The one-dimensional soft-Coulomb model of H₃

Three electrons on a continuous line repel by w(r) = 1/√(r² + 0.25), in atomic units. Fixed nuclei of charges 1, 1 and 1 at x = −3, 0 and 3 attract each with v(x) = −1/√((x + 3)² + 0.25) − 1/√(x² + 0.25) − 1/√((x − 3)² + 0.25). E is the lowest doublet, and E′ the lowest quartet. Nuclear repulsion is not included.

Bounds, including those on v and orbital energies, are rounded outwards (lower ones down, upper ones up). Gaps come from the printed numbers.

Cutting the line at ±9 with Neumann conditions can only lower E, and v ≥ −0.361 outside. With one, two or three electrons out there, their repulsion dropped and the rest bounded as below, the energy is at least −3.346 − 0.361 = −3.707, −1.920 − 2 × 0.361 = −2.642 or −3 × 0.361 = −1.083. So a lower bound for |x| < 9 holds on the whole line, up to −3.707.

At the nuclei, v(0) = −1/√9.25 − 2 − 1/√9.25 = −2.658 and v(3) = −1/√36.25 − 1/√9.25 − 2 = −2.495. Inside the cuts, orbitals 1 to 5 have energies of at least −1.920, −1.713, −1.612, −0.935, −0.669. Dropping w gives E ≥ −2 × 1.920 − 1.713 = −5.553.

A preliminary trial state gives E ≤ −4.35. Bazley's inequality w ≥ P[P(w + c)⁻¹P]⁻¹P − c holds for any projection P and shift c > 0. If P keeps the orbital products with energy under the cutoff −4.35 + 3c, all others stay at or above −4.35, and a finite matrix gives the bound. Projected singly, the pairs in the orbitals (1,1,2), even or odd under exchange, would trade means for harmonic means:
pair | number | ⟨w⟩ | 1/⟨1/(w + 0.02)⟩ − 0.02
(1,1) even | 1 | 0.928 | 0.610
(1,2) odd | 1.5 | 0.486 − 0.145 ≈ 0.341 | 0.287
(1,2) even | 0.5 | 0.486 + 0.145 ≈ 0.631 | 0.436
First order is about −5.553 + 0.928 + 1.5 × 0.341 + 0.5 × 0.631 ≈ −3.798. The cutoff −4.29 keeps 18 doublets and gives −4.382. That matrix's lowest state has the opposite parity to the best trial state, whose main configurations in the first eight orbitals have these uncertified weights.
orbitals | energy | in the best trial state
(1,2,3) | −1.920 − 1.713 − 1.612 = −5.245 | 0.4467
(1,1,2) | −2 × 1.920 − 1.713 = −5.553 | 0.4132
(2,3,3) | −1.713 − 2 × 1.612 = −4.937 | 0.0922
(1,3,4) | −1.920 − 1.612 − 0.935 = −4.467 | 0.0157
(1,1,4) | −2 × 1.920 − 0.935 = −4.775 | 0.0147
(1,2,5) | −1.920 − 1.713 − 0.669 = −4.302 | 0.0076
(3,3,4) | −2 × 1.612 − 0.935 = −4.159 | 0.0033
all others | – | 0.0066

Rayleigh–Ritz with walls at ±9 gives upper bounds, and gaps are relative to w's effect, 1.19.
c | cutoff | Neumann states | lower | upper | gap | time
0.02 | −4.29 | 18 | −4.382 | −4.343 | 3.3% | 40 ms
0.2 | −3.75 | 47 | −4.367 | −4.352 | 1.3% | 40 ms
0.5 | −2.85 | 119 | −4.3621 | −4.3588 | 0.28% | 60 ms
1 | −1.35 | 373 | −4.3607 | −4.3596 | 0.092% | 0.12 s
2 | 1.65 | 1235 | −4.36012 | −4.35983 | 0.024% | 1.0 s
So −4.36012 ≤ E ≤ −4.35983. Removing electrons in turn (the least spin is lowest, by Lieb–Mattis) leaves H₃⁺ in [−3.34552, −3.34551], costing 1.01431 to 1.01461, then H₃²⁺ in [−1.91949, −1.91948], costing 1.42602 to 1.42604.

The same method encloses the other state.
state | bound without w (inside the cuts) | main orbitals and weight | lower | upper | minus E
lowest quartet | −5.245 | (1,2,3), 96% | −4.321562 | −4.321473 | [0.038268, 0.038647]

Moving the three nuclei gives:
spacings | nuclear repulsion | that plus E | E′ − E
2, 2 | 2w(2) + w(4) = 1.2182 | [−3.6430, −3.6395] | [0.2676, 0.2725]
2.5, 2.5 | 2w(2.5) + w(5) = 0.9835 | [−3.5696, −3.5665] | [0.10741, 0.11112]
3, 3 | 2w(3) + w(6) = 0.823687 | [−3.53644, −3.53614] | [0.038268, 0.038647]
3.5, 3.5 | 2w(3.5) + w(7) = 0.7082 | [−3.52754, −3.52720] | [0.01238, 0.01282]
4.5, 4.5 | 2w(4.5) + w(9) = 0.5527 | [−3.52654, −3.52650] | [0.00115, 0.00122]
The total rises at each step outwards.